Squares of differential operators for a position-dependent mass

(a) On the line, with p = −i d/dx, let H = (1/2)px²p + p² + (1/2)x² + (1/2)x. Enclose E₀, the infimum of ⟨H⟩.
(b) As in (a), with H = (1/2)px²p + p² + x² + (1/2)x.
(c) As in (a), with H = (1/2)px²p + p² + 3x² + (1/2)x.

Bounds are rounded outwards (lower ones down, upper ones up). Gaps and percentages come from the rounded numbers as printed.

(a) H is real, so take ψ real. Products are reduced by parts: ∫fψψ′ = −½∫f′ψ².

The squares
  (1/2)‖xψ′‖² = ⟨(1/2)px²p⟩
  ‖ψ′ + (7/10)xψ + (7/20)ψ‖² = ⟨p² + (49/100)x² + (49/100)x − 231/400⟩
  (1/100)‖xψ + (1/2)ψ‖² = ⟨(1/100)x² + (1/100)x + 1/400⟩
add up to ⟨H − 23/40⟩, so E₀ ≥ 23/40 = 0.575.

Mixing xψ′ into the squares does better:
  (1/2)‖xψ′ − (1/3)xψ + (1/2)ψ‖² = ⟨(1/2)px²p + (1/18)x² + (1/6)x − 1/8⟩
  ‖ψ′ + (2/3)xψ + (1/4)ψ‖² = ⟨p² + (4/9)x² + (1/3)x − 29/48⟩
These add up to ⟨H − 35/48⟩, so E₀ ≥ 35/48 > 0.729.

The state e^(−(x + 1/3)²/3) has ⟨px²p⟩ = 85/108, ⟨p²⟩ = 1/3, ⟨x²⟩ = 31/36 and ⟨x⟩ = −1/3, so E₀ ≤ 85/216 + 1/3 + 31/72 − 1/6 = 107/108 < 0.991.

So 0.729 ≤ E₀ ≤ 0.991, a gap of 32% of the height above the least value of H's Weyl symbol (0.817). Numerically (uncertified) E₀ ≈ 0.9419. On the same scale the lower bounds 0.575 and 0.729 miss it by 45% and 26%, and the upper by 6.0%.

(b) The squares
  (1/2)‖xψ′‖² = ⟨(1/2)px²p⟩
  ‖ψ′ + xψ + (1/4)ψ‖² = ⟨p² + x² + (1/2)x − 15/16⟩
add up to ⟨H − 15/16⟩, so E₀ ≥ 15/16 > 0.937.

Mixing xψ′ into the squares does better:
  (1/2)‖xψ′ + (1/2)ψ‖² = ⟨(1/2)px²p − 1/8⟩
  ‖ψ′ + xψ + (1/4)ψ‖² = ⟨p² + x² + (1/2)x − 15/16⟩
These add up to ⟨H − 17/16⟩, so E₀ ≥ 17/16 > 1.062.

The state e^(−(x + 1/4)²/2) has ⟨px²p⟩ = 25/32, ⟨p²⟩ = 1/2, ⟨x²⟩ = 9/16 and ⟨x⟩ = −1/4, so E₀ ≤ 25/64 + 1/2 + 9/16 − 1/8 = 85/64 < 1.329.

So 1.062 ≤ E₀ ≤ 1.329, a gap of 24% of the height above the least value of H's Weyl symbol (1.10). Numerically (uncertified) E₀ ≈ 1.2913. On the same scale the lower bounds 0.937 and 1.062 miss it by 32% and 21%, and the upper by 3.4%.

(c) The squares
  (1/2)‖xψ′‖² = ⟨(1/2)px²p⟩
  ‖ψ′ + (17/10)xψ + (3/20)ψ‖² = ⟨p² + (289/100)x² + (51/100)x − 671/400⟩
  (11/100)‖xψ − (1/22)ψ‖² = ⟨(11/100)x² − (1/100)x + 1/4400⟩
add up to ⟨H − 369/220⟩, so E₀ ≥ 369/220 > 1.67.

Mixing xψ′ into the squares does better:
  (1/2)‖xψ′ − (1/5)xψ + (1/2)ψ‖² = ⟨(1/2)px²p + (1/50)x² + (1/10)x − 1/8⟩
  ‖ψ′ + (17/10)xψ + (1/8)ψ‖² = ⟨p² + (289/100)x² + (17/40)x − 539/320⟩
  (9/100)‖xψ − (5/36)ψ‖² = ⟨(9/100)x² − (1/40)x + 1/576⟩
These add up to ⟨H − 2603/1440⟩, so E₀ ≥ 2603/1440 > 1.80.

The state e^(−5x²/6) has ⟨px²p⟩ = 3/4, ⟨p²⟩ = 5/6, ⟨x²⟩ = 3/10 and ⟨x⟩ = 0, so E₀ ≤ 3/8 + 5/6 + 9/10 = 253/120 < 2.11.

So 1.80 ≤ E₀ ≤ 2.11, a gap of 17% of the height above the least value of H's Weyl symbol (1.84). Numerically (uncertified) E₀ ≈ 2.068. On the same scale the lower bounds 1.67 and 1.80 miss it by 22% and 15%, and the upper by 2.3%.